Moment hierarchy for the spin-2 Heisenberg model on the rhombohedral lattice, J = (0.4, −1)

Spins 2 sit on the infinite rhombohedral lattice (triangular layers in ABC stacking). Its 3D cell has one site (A), and A(1,−1,0) is A shifted by (1,−1,0) cells. Each cell's six bonds form two symmetry classes:
class 1, J₁ = 0.4: A–A(1,−1,0), A–A(1,0,1), A–A(0,1,1) (in a layer, making sheets)
class 2, J₂ = −1: A–A(1,0,0), A–A(0,1,0), A–A(0,0,1) (between layers, making a connected net)
H = Σ J Sᵢ·Sⱼ counts each bond once, with ħ = 1. Bound the ground-state energy per site, e.

Bounds and proved ranges are rounded outwards (lower ends down, upper ends up), and a tiny safety margin can shift even round values. Gaps and percentages come from the printed numbers.

Let c₁, c₂ be the means of ⟨S·S⟩ over each class. Then e = 1.2 c₁ − 3c₂. Adding angular momenta shows −c₂ ≥ −4 on a bond and 3c₁ ≥ −9 on a triangle (A, A(1,−1,0), A(0,−1,−1)). Multiplying by 3 and 0.4 and summing gives e ≥ −15.6000.

Any state bounds e from above. These repeat a unit along the given cell vectors, perhaps with commuting or disjoint gates on top, so that interval arithmetic can evaluate them on the infinite lattice.
optimized unit | repeated by | e ≤
one unentangled spin | (1,0,0) (0,1,0) (0,0,1) | −7.1999
one spin with 6 commuting gates exp(−iθSᶻSᶻ), one a bond, in local axes | (1,0,0) (0,1,0) (0,0,1) | −7.1999
one 6-site cluster | (1,0,2) (1,−1,−1) (0,2,0) | −7.1999
two 6-site clusters joined by six 2-site gates | (2,−1,1) (1,2,1) (1,−1,−2) | −7.1999

The matrix ⟨P†Q⟩ over any list of operators is positive semidefinite in every state. A ground state averaged over symmetries keeps its energy, so entries can be equated under translations and 12 point operations, and many vanish or coincide by spin symmetries and time reversal. Optimizing over the remaining entries, or moments, is a semidefinite program, whose dual certificate is verified in interval arithmetic. The list is centred on A, with 1 included, and reach is the sum of an operator's sites' distances from the centre, in bonds. For example, with A, A(1,−1,0), A(1,0,0) as sites 0 to 2, the matrix's real part, summed over components, includes
P \ Q | S₀ | S₁ | S₂ | iS₀×S₁ | iS₀×S₂
S₀ | 6 | c₁ | c₂ | −c₁ | −c₂
S₁ | c₁ | 6 | c₂ | c₁ | 0
S₂ | c₂ | c₂ | 6 | 0 | c₂
iS₀×S₁ | −c₁ | c₁ | 0 | 36 − c₁ − ⟨(S₀·S₁)²⟩ | 6c₂ − Re⟨(S₀·S₁)(S₀·S₂)⟩
iS₀×S₂ | −c₂ | 0 | c₂ | 6c₂ − Re⟨(S₀·S₁)(S₀·S₂)⟩ | 36 − c₂ − ⟨(S₀·S₂)²⟩

rung | operators added (how many) | moments | e ≥ | relative gap to −7.1999 | uncertified c₁, c₂ | seconds
1 | Sᵢ to reach 1 (13) | 8 | −11.1001 | 54% | 3.25, 5.00 | <0.1
2 | Sᵢ to reach 3 (147) | 97 | −11.1001 | 54% | 3.25, 5.00 | 0.1
3 | Sᵢ·Sⱼ on bonds to reach 3 (120) | 290 | −11.1001 | 54% | 3.25, 5.00 | 0.3
4 | Sᵢ×Sⱼ on bonds to reach 2 (36) | 350 | −7.6177 | 5.8% | 1.31, 3.06 | 0.7
5 | rank-2 SᵢSⱼ on bonds to reach 2 (36) | 350 | −7.6176 | 5.8% | 1.31, 3.06 | 0.7
6 | products of spins two steps apart to reach 2 (252) | 1222 | −7.5531 | 4.9% | 1.48, 3.11 | 3
7 | Sᵢ·Sⱼ on bonds to reach 4 (216); Sᵢ×Sⱼ on bonds to reach 4 (216); rank-2 SᵢSⱼ on bonds to reach 4 (216) | 3296 | −7.5489 | 4.8% | 1.50, 3.12 | 30
Rank 2 is the symmetric traceless part of the tensor product, and pairs two steps apart get all three products. The levels of a bond require −c₂ ≥ −4, but rungs 1, 2 and 3 have −5.00, −5.00 and −5.00. Rung 4 has −3.06.

Starting from rung 6's −7.5531, each group of operators is either dropped or extended by one shell, and the extensions' gains were used to choose rung 7:
operators | e ≥ if dropped | next reach (how many) | moments | e ≥ if extended
Sᵢ | −9.8264 | not run | – | –
Sᵢ·Sⱼ on bonds | −8.7398 | 4 (216) | 1708 | −7.5531
Sᵢ×Sⱼ on bonds | −8.7745 | 3 (120) | 1857 | −7.5503
rank-2 SᵢSⱼ on bonds | −7.5531 | 3 (120) | 1857 | −7.5531
products of spins two steps apart | −7.6176 | not run | – | –
Dropping Sᵢ costs most, 2.2733 or 644% of that rung's gap. Of the extensions that were run, that of Sᵢ×Sⱼ on bonds gains most, 0.0028 or 0.79% of that rung's gap.

Rung 7 raises the −15.6000 worked out above to −7.5489, with a separate certificate that isn't printed. So −7.5489 ≤ e ≤ −7.1999. Minimizing and maximizing a mean under rung 6 and e ≤ −7.1999 bounds it too.
symmetry-averaged mean | rung 7, uncertified | best trial state | proved range
c₁ | 1.503 | 4.000 | ≥ −0.423
c₂ | 3.117 | 4.000 | ≥ 2.230
S·S on A–A(1,1,1) (2 steps) | 0.835 | not run | ≥ −1.774
S·S on A–A(1,1,0) (2 steps) | 3.047 | not run | ≥ 1.437
S·S on A–A(2,1,1) (3 steps) | −0.526 | not run | ≥ −2.538
S·S on A–A(2,−2,1) (3 steps) | −1.670 | not run | ≥ −2.681

At other values of J₁, rung 6 and a state with commuting gates, its repeating unit and angles chosen afresh for each row, give these bounds, beside the rung's uncertified means:
J₁ | e ≥ | e ≤ | relative gap | c₁ | c₂ | S·S on A–A(1,1,1)
−0.2 | −14.4001 | −14.3999 | 0.0014% | 4.00 | 4.00 | 4.00
0 | −12.0001 | −11.9999 | 0.0017% | 4.00 | 4.00 | 4.00
0.2 | −9.6001 | −9.5999 | 0.0021% | 4.00 | 4.00 | 4.00
0.6 | −7.4765 | −6.9690 | 7.3% | −0.73 | 2.06 | −1.66
0.8 | −8.1641 | −7.6137 | 7.2% | −1.45 | 1.56 | −2.25
1.2 | −10.1969 | −9.4031 | 8.4% | −1.86 | 1.17 | −2.15